Free energy of the spin-½ XYZ model on the dual bow-tie lattice at T = 10

The infinite dual bow-tie lattice has sites A, B and C in each cell (x,y). The bonds are A–B, A–B(1,0), A–C(0,−1), B–C, B–C(−1,0) and their translates, where a bare letter means cell 0. Each site has Pauli matrices X, Y, Z, and H is the sum of −XᵢXⱼ − 2 YᵢYⱼ − 3 ZᵢZⱼ over bonds. Bound f = −T ln tr e^(−H/T) per site.

Bounds are rounded outwards (lower ones down, upper ones up). Gaps and their scale Δ come from the printed numbers, and Δ is rounded up.

Cover the lattice with copies of a tile of N sites. The product of their Gibbs states gives Nf ≤ −T ln tr e^(−H_tile/T) + ⟨cut bonds⟩ (Gibbs–Bogoliubov). For a lower bound, put bonds related by H's symmetries in one class, and divide each coupling in the tile by the share of its class that the tiles keep. H is then the mean of that tiling's symmetric images, and as f is concave in H, Nf is at least the scaled tile's free energy.

The tile 1 = B, 2 = C, 3 = A(0,1) has these levels.
even number of ↓: on ↑↑↑, ↑↓↓, ↓↑↓, ↓↓↑, [−6, 1, 0, 1; 1, 0, −3, 0; 0, −3, 6, −3; 1, 0, −3, 0] gives −6.404, −1.822, 0, 8.226
odd number of ↓: on ↑↑↓, ↑↓↑, ↓↑↑, ↓↓↓, [0, −3, 0, 1; −3, 6, −3, 0; 0, −3, 0, 1; 1, 0, 1, −6] gives −6.404, −1.822, 0, 8.226
With them unrounded, the trace is 2e^(0.640382) + 2e^(0.18224) + 2 + 2e^(−0.82262) ≈ 9.0728, and the cut bonds average zero, so f ≤ −7.3509. Scaling 1–2 by 4 makes the trace 2e^(1.7148029) + 2e^(0.740907) + 2 + 2e^(−2.45571) ≈ 17.4784, so f ≥ −9.5366.

These are the bounds from the most compact tiles found, with times that leave out that search.
N | bonds kept | f ≥ | f ≤ | time
3 | 2 of 5 | −9.5366 | −7.3509 | 0.01 s
6 | 6 of 10 | −8.5769 | −7.5662 | <0.01 s
9 | 10 of 15 | −8.4090 | −7.6292 | 0.1 s

Now order the sites by y, then x, then letter. Give each a shield, a few earlier sites, and let h be its bonds to earlier sites. By strong subadditivity, f is at least the mean over sites of ⟨h⟩ − T[S(site and shield) − S(shield)]. Each term alone is at least −T ln λmax(R), where R is e^(−h/T) traced over the site.
A has the earlier neighbour C(0,−1), and R = 2.131. Its shield then grows by C(−1,0), A(−1,0), C(1,−1), C(2,−1).
B has the earlier neighbours A, C(−1,0), A(−1,0), and R has eigenvalues 2.131 (×4), 2.383 (×2), 3.002 (×2). Its shield then grows by C(1,−1), C(2,−1).
C has the earlier neighbour B, and R = 2.131. Its shield then grows by A, C(1,−1), C(−1,0), C(2,−1).
So −(10/3) ln(2.131 × 3.002 × 2.131) gives f ≥ −8.71. The Markov entropy decomposition instead minimizes that mean over density matrices that agree wherever their images under H's symmetries overlap, with shields grown to k sites. Its gap to the best tiling's f ≤ −7.6292 is given relative to Δ = 1.07, the most that the best lower bound lets f lie below −T ln 2.
k | unknown averages | f ≥ | gap/Δ | time
1 | 36 | −8.4390 | 76% | 0.1 s
2 | 39 | −8.1779 | 51% | 0.1 s
3 | 87 | −8.0437 | 39% | 0.1 s
4 | 276 | −8.0001 | 35% | 0.3 s
5 | 1272 | −7.9968 | 34% | 5 s

These are some uncertified averages in the density matrices that attain those bounds, with a dash where none of them holds the sites.
average | k = 1 | k = 2 | k = 5
⟨XX⟩ on A, B | 0.011 | 0.026 | 0.037
⟨YY⟩ on A, B | 0.175 | 0.169 | 0.161
⟨ZZ⟩ on A, B | 0.474 | 0.376 | 0.288
⟨XX⟩ on A, C(0,−1) | 0.042 | 0.032 | 0.042
⟨YY⟩ on A, C(0,−1) | 0.169 | 0.140 | 0.168
⟨ZZ⟩ on A, C(0,−1) | 0.273 | 0.304 | 0.278
⟨ZZ⟩ on A, C(−1,0) | 0.815 | 0.243 | 0.092
⟨ZZ⟩ on C(0,−1), C(−1,0) | – | 0.699 | 0.033
⟨ZZ⟩ on A, A(−1,0) | 0.815 | 0.748 | 0.096

With translations as the only lattice symmetry, k = 3 gives −8.0487. For comparison, the high-temperature series −T ln 2 − (35/3)T⁻¹ + 10T⁻² + (833/18)T⁻³ is no bound. It is set beside the bounds on f here.
T | k = 3 ≥ | tiles ≤ | series
40 | −28.013 | −27.915 | −28.011
20 | −14.430 | −14.232 | −14.415
10 | −8.044 | −7.629 | −7.952
5 | −5.582 | −4.703 | −5.029
5/2 | −5.118 | −3.717 | −1.838